Glauber dynamics of the Widom–Rowlinson mixture on the square–octagon lattice

Every site of the square–octagon lattice (each site has 2 square bonds and 1 linking bond) has a particle A or B, or none (0). A configuration's weight has a factor 0 per bond that joins A to B and 1/3 per particle. At rate 1 each site is redrawn given the rest. Bound the generator's least nonzero decay rate Δ, for all large periodic systems whose sides are multiples of 6 cells.

All bounds and ranges are rounded outwards (lower limits down, upper ones up). The percentage width comes from the printed bounds.

Dobrushin's bound. A one-site difference between two coupled copies heals at rate 1. It spreads to a neighbour no faster than its influence, the total variation by which it changes that neighbour's law. So Δ ≥ 1 − Σ influence. Throughout, outside neighbours are treated as independent, even if shared or adjacent, which only adds cases. A site's law, as one neighbour (the partner) changes, with one row for each value of its odds, up to symmetry:
other neighbours | odds A:0:B without the partner | odds if the partner is A, 0, B | influence
square bond:
square A, linking B | 0:1:0 | 0:1:0, 0:1:0, 0:1:0 | 0
square 0, linking 0 | 1:3:1 | 1:3:0, 1:3:1, 0:3:1 | 1/4
square A, linking A | 1:3:0 | 1:3:0, 1:3:0, 0:1:0 | 1/4
linking bond:
square AB | 0:1:0 | 0:1:0, 0:1:0, 0:1:0 | 0
square 00 | 1:3:1 | 1:3:0, 1:3:1, 0:3:1 | 1/4
square AA | 1:3:0 | 1:3:0, 1:3:0, 0:1:0 | 1/4
Here 1 − (2·1/4 + 1·1/4) gives Δ ≥ 1/4.

Pairs. Minus the generator is a sum H of projectors hₓ = 1 − (conditional average over site x), which commute unless adjacent, so H² ≥ H + Σ{h,h′} over bonds. Also {h,h′} ≥ −c(h + h′), with c the two sites' maximal correlation given the rest. The largest distinct values:
bond | their odds without each other | joint weights | c²
square | 1:3:0, 0:3:1 | [[0,1,0], [0,3,1], [0,0,0]] | 1²/(1·4·4·1) = 1/16
linking | 1:3:0, 0:3:1 | [[0,1,0], [0,3,1], [0,0,0]] | 1²/(1·4·4·1) = 1/16
So the largest c on each bond equals the largest influence, and this gains nothing on Dobrushin.

Clusters. A semidefinite program shares the products in H² among the bonds and the connected sets of k sites, so that each set's Σb{h,h′} + Σah is ≥ 0 for every boundary. Then Δ ≥ 1 − Σa, summed over the sets that contain a site.
k | shapes | boundary cases | Δ ≥ (each a constant) | Δ ≥ (each a depends on the neighbours) | unknowns in the latter | seconds
2 | 2 | 18 | 0.249 | 0.249 | 14 | 0.05
3 | 2 | 96 | 0.328 | 0.355 | 66 | 0.3
Without the positive products of non-neighbours, k = 3 gives 0.284.

Upper bound. Δ ≤ ⟨H²⟩/⟨H⟩ for any test function. Take Σεₓuₓ, with u = 1, 0, −1 on A, 0, B and ε of one sign. With dₓ = hₓuₓ, the ratio is 1 + 2Σ_bonds Re(ε*ε′)⟨dd′⟩/Σ_sites |ε|²⟨d²⟩. Each average lies between its extremes over all boundary conditions of a surrounding patch:
patch | ⟨d²⟩ | ⟨dd′⟩ square | ⟨dd′⟩ linking | Δ ≤
6 sites (0.03 s) | 0.225 to 0.314 | −0.0666 to −0.0368 | −0.0816 to −0.0362 | 0.651
10 sites (0.09 s) | 0.231 to 0.258 | −0.0509 to −0.0368 | −0.0507 to −0.0387 | 0.565
12 sites (0.5 s) | 0.238 to 0.258 | −0.044 to −0.0368 | −0.0456 to −0.0387 | 0.565
Per cell, the last is 1 + (−8·0.0368 − 4·0.0387)/(4·0.258). So 0.355 ≤ Δ ≤ 0.565, a width of 37% of the upper bound.